An off-centre donor in a parabolic wire and a parallel magnetic field

The confinement has ω_x = 0.5 and ω_y = 0.5, and B = 0.5 lies along z. In effective atomic units and without spin, H = ½(p + A)² + 0.125(x − 0.5)² + 0.125y² − 1/r, with A = (−0.25y, 0.25x, 0). Enclose E, the second level with even parity under z → −z, in the 3D continuum.

Bounds, including intermediate ones, are rounded outwards (lower ones down, upper ones up). Gaps and percentages come from the printed numbers.

Expanded, H = H₀ − 1/r with H₀ = ½p² + (5/32)ρ² − 0.125x + 0.25L_z + 0.03125, where ρ² = x² + y². Its normal modes have Ω⁴ − 0.75Ω² + 0.0625 = 0, or Ω = 0.3090 and 0.8090, and motion along z is free. So its spectrum in the sector starts at E₀ ≈ 0.5590.

Giving 0.255p² to the attraction puts its level n = 2 at −0.125/0.51. Then H₀ − 0.255p² has Ω⁴ − 0.43125Ω² + 0.008213 = 0, or Ω = 0.1413 and 0.6413; and a classical minimum of −0.01099, so it's at least 0.3803. Together, E ≥ 0.1352.

To prove E ≥ ε, show that H − ε has at most one negative eigenvalue. For a share t of the kinetic energy, write H − ε = [t(p² + λ²)/2 − 1/r] + W. The bracket is diagonal in the Sturmians, which are Coulomb functions with the common exponent λ and ⟨1/r⟩ = 1. Its entries are tλn − 1, with n = radial nodes + ℓ + 1, so only the first few are negative. If W ≥ 0, then W ≥ WP(PWP)⁻¹PW for any projector P (Aronszajn), and with P on a few Sturmians that leaves a finite matrix.

Now P takes all Sturmians with n ≤ N. The upper bound is Rayleigh–Ritz's in the same shells, with its own λ, and both are checked in interval arithmetic.
N | functions | λ | t | lower | upper | gap/binding | seconds, given λ
2 | 4 | 1.4 | 0.27 | 0.18 | 0.53 | 1.9 | 0.01
3 | 10 | 1.2 | 0.3 | 0.24 | 0.471 | 1.2 | 0.02
5 | 35 | 1.5 | 0.17 | 0.310 | 0.395 | 0.46 | 0.02
7 | 84 | 1.5 | 0.142 | 0.356 | 0.3806 | 0.13 | 0.08
10 | 220 | 2 | 0.083 | 0.3685 | 0.3745 | 0.032 | 0.2
14 | 560 | 2 | 0.081 | 0.3712 | 0.3725 | 0.0070 | 1
With E₀ ≈ 0.55902, the binding energy obeys 0.1865 ≤ E₀ − E ≤ 0.1879, and relative gaps use its lower end. The earlier lower bound falls short of the best upper one by 127% (shared kinetic energy).

Keeping only the lowest angular momenta, at N = 10 and the same λ, with t searched afresh:
max ℓ | its weight in ψ at N = 14 (uncertified) | lower | upper
0 | 0.1400 | −0.05 | 0.94
1 | 0.5405 | 0.16 | 0.452
2 | 0.1724 | 0.23 | 0.425
3 | 0.0631 | 0.305 | 0.394
4 | 0.0497 | 0.334 | 0.389

The best Ritz function's moments (uncertified) are ⟨1/r⟩ ≈ 0.497, ⟨x²⟩ ≈ 1.64, ⟨y²⟩ ≈ 1.20, ⟨z²⟩ ≈ 7.73, ⟨x⟩ ≈ 0.649 and ⟨L_z⟩ ≈ −0.694.

Other levels, bounded the same way:
sector | level | lower | upper | level − E ≥ | ≤
odd in z | 1 | 0.29903 | 0.29977 | −0.07347 | −0.07143
even in z | 1 | −0.27639 | −0.27634 | −0.64889 | −0.64754

Varying the offset, which leaves E₀ the same:
offset | binding at least | at most
0.05 | 0.1685 | 0.1700
0.3 | 0.1780 | 0.1808
0.5 | 0.1865 | 0.1879
0.65 | 0.1912 | 0.1936